Local energies of the spin-1 XY chain with biquadratic exchange

Each site n ∈ ℤ has a spin Sₙ of length 1 (ħ = 1), and

H = Σₙ [SˣₙSˣₙ₊₁ + 0.25 SʸₙSʸₙ₊₁ − 0.25 (Sₙ·Sₙ₊₁)²].

Bound the ground-state energy per site, e, by Barta's inequality with Jastrow functions.

Bounds are rounded outwards (lower ones down, upper ones and ⟨H⟩ up), but values after ≈ are rounded to the nearest. Gaps come from the printed bounds.

Turning S₁, S₃, … by π about z leaves no positive off-diagonal element. The ground state is then nonnegative, so for any ψ > 0, e is an average of the local energy Hψ/ψ per site over configurations, and at least its minimum. For spins of length s and z component m, put ψ = φ Π √binomial(2s, s + m). A step from m to m ± 1 then contributes s ∓ m in place of a square root. In patterns, +, 0 and − are m = 1, 0 and −1.

For φ = 1 the local energy is −1 on the repeated pattern +, −1.75 on 0, −1.25 on +0, −2.5 on +−, −2 on ++− and −1.875 on +0+−, and a search of all patterns finds nothing lower than −2.5.

For φ = Πₙ u^((Sᶻₙ)²), lowering Sᶻₙ and lowering Sᶻₙ₊₁ multiplies φ by u^(−2Sᶻₙ − 2Sᶻₙ₊₁ + 2); lowering Sᶻₙ and raising Sᶻₙ₊₁, by u^(−2Sᶻₙ + 2Sᶻₙ₊₁ + 2); lowering Sᶻₙ twice and raising Sᶻₙ₊₁ twice, by 1 (with the values before the move).

pattern | local energy | at u = 8/7
+ | −0.25 − 0.75u⁻² | −0.8242
0 | −0.5 − 1.25u² | −2.1327
+0 | −1.25 | −1.2500
+− | −0.75 − 1.75u⁻² | −2.0898
+000 | −0.875 − 0.625u² | −1.6913

Each piece of the local energy depends on at most two consecutive spins, so a configuration is a path through overlapping words, and the lowest is a cycle. The table shows a few, including the lowest from a search of them all, the pattern 0, so e ≥ −209/98 ≈ −2.1327.

A matrix-product state of bond dimension 32 gives e ≤ −1.5575. Each row below optimizes one factor for every product of z components of its type and of even degree. The factors printed above were simplified, so a row of the same type can do better. A gap is the distance to −1.5575 as a fraction of that bound's depth below the infinite-temperature energy of −1/3.

products | factors | e ≥ | gap | some lowest patterns | ⟨H⟩ in ψ | time
one site | 1 | −2.110 | 45% | 0, +− | −1.484 | 0.01 s
pairs, distance ≤ 1 | 2 | −1.855 | 24% | 0, +−, ++−− | −1.531 | 0.03 s
pairs, distance ≤ 2 | 3 | −1.823 | 22% | 0, +−, ++−− | −1.540 | 0.01 s
pairs, distance ≤ 3 | 4 | −1.813 | 21% | +, 0, +− | −1.539 | 0.05 s
pairs, distance ≤ 4 | 5 | −1.809 | 21% | +, 0, +− | not computed | 0.4 s
degree ≤ 4, distance ≤ 2 | 8 | −1.594 | 3.0% | +, 0, +− | −1.55665 | 0.03 s
degree ≤ 4, distance ≤ 3 | 17 | −1.579 | 1.8% | 0, +−, +−00 | −1.55718 | 0.3 s

So local energies and that state give −1.579 ≤ e ≤ −1.5575. The lower bound comes from the optimized factors of the row “degree ≤ 4, distance ≤ 3”, by a separate certificate that is not printed. For comparison, locally translation-invariant density matrices on four spins give e ≥ −1.580 (0.08 s).